Anisotropic chiral two-photon Rabi model with a Kerr term: lowest level of a sector

A doublet (σz = ±1, σ₊ = σ₋† = |↑⟩⟨↓|) couples to untruncated oscillators a and b. In units of a's quantum,
H = a†a + 2b†b + σz + 0.05a†²a² + 0.1(a²σ₊ + a†²σ₋) + 0.2(b†²σ₊ + b²σ₋).
Enclose the lowest energy E among the states that H connects to |0,0,↓⟩ (no quanta in a, none in b).

Bounds are rounded outwards (lower ones down, upper ones up). Gaps, misses and percentage errors come from the printed numbers.

a²σ₊ annihilates |0,0,↓⟩, and b†²σ₊ and a†²σ₋ alternately generate |0,0,↓⟩, |0,2,↑⟩, |2,2,↓⟩, |2,4,↑⟩, |4,4,↓⟩, …. In this chain d(n) = ⟨n|H|n⟩ and β(n) = ⟨n−1|H|n⟩², counting sites from 0.
|2j,2j,↓⟩: d(2j) = 2j + 2(2j) − 1 + 0.05(2j)(2j−1) = 0.2j² + 5.9j − 1, β(2j) = 0.01(2j)(2j−1).
|2j,2j+2,↑⟩: d(2j+1) = 2j + 2(2j+2) + 1 + 0.05(2j)(2j−1) = 0.2j² + 5.9j + 5, β(2j+1) = 0.04(2j+2)(2j+1).
Thus d = −1, 5, 5.1, 11.1, 11.6, 17.6, 18.5, 24.5, … and β = 0, 0.08, 0.02, 0.48, 0.12, 1.2, 0.3, 2.24, ….

For any weight q > 0, a link can lower the energy by at most qψ(n)² + (β/q)ψ(n−1)², by a completed square. So H ≥ diag R, with R(n) = d(n) − q(n) − β(n+1)/q(n+1) and q(0) = 0. The weights q(2j) = 2.5(2j) and q(2j+1) = 2.5(2j+2) give
R(2j) = 0.2j² + 5.9j − 1 − 2.5(2j) − 0.016(2j+1) = 0.2j² + 0.868j − 1.016,
R(2j+1) = 0.2j² + 5.9j + 5 − 2.5(2j+2) − 0.004(2j+1) = 0.2j² + 0.892j − 0.004.
So R = −1.016, −0.004, 0.052, 1.088, 1.52, … and E ≥ R(0) = −1.016.

Now keep sites 0 to 3 exact. Beyond site 3, R(n) ≥ R(4) = 1.52 ≥ x = −1.0135, so there the pivots of H − x, eliminated inwards by p(n) = d(n) − x − β(n+1)/p(n+1), are at least q(n). From q(4) = 10, rounding down:
p(3): 12.1135 − 0.12/10 → 12.1015
p(2): 6.1135 − 0.48/12.1015 → 6.0738
p(1): 6.0135 − 0.02/6.0738 → 6.0102
p(0): 0.0135 − 0.08/6.0102 → 0.0001
All are positive, so E ≥ −1.0135. The state ψ = (20, −1) has Σψ² = 401 and Σdψ² = −400 + 5 = −395, and the links subtract 2(20√0.08) ≥ 11.313, so ⟨H⟩ ≤ (−395 − 11.313)/401 ≤ −1.0132.

The coupling lowers the level by S = d(0) − E ≈ 0.0133. Each row is a separate certificate, whose pivots keep more digits than the worked ones.
last site kept | lower (pivots) | upper (chain cut there) | gap/S | time
1 | −1.0133127 | −1.0133038 | 6.7e-4 | 4 ms
2 | −1.013311118 | −1.013311060 | 4.4e-6 | 4 ms
3 | −1.0133111078 | −1.0133111077 | 7.5e-9 | 4 ms

The bound −1.016 misses by 20% of S, of which 83% is ⟨R⟩ − R(0) and 17% the dropped squares. Uncertified, ⟨a†a⟩ ≈ 2.40e-6, ⟨b†b⟩ ≈ 0.00442 and ⟨σz⟩ ≈ −0.996.

Second-order perturbation theory about site 0 gives −1 − 0.08/6 ≈ −1.013333333, which is too low by 0.17% of S. Fourth order adds (0.08/6²)(0.08/6 − 0.02/6.1) ≈ 0.000022344, and the sum, −1.013310989, is too high by 8.9e-4% of S.

With the couplings scaled by λ, new round weights, and the miss and S taken from each row's upper bound:
λ | bound from the least R | E | its miss/S
0.25 | −1.001000 | [−1.000834, −1.000833] | 20%
0.5 | −1.004000 | [−1.003332, −1.003331] | 20%
1.5 | −1.030000 | [−1.029889, −1.029888] | 0.37%
2 | −1.0640 | [−1.0530, −1.0529] | 21%
3 | −1.12000 | [−1.11828, −1.11827] | 1.5%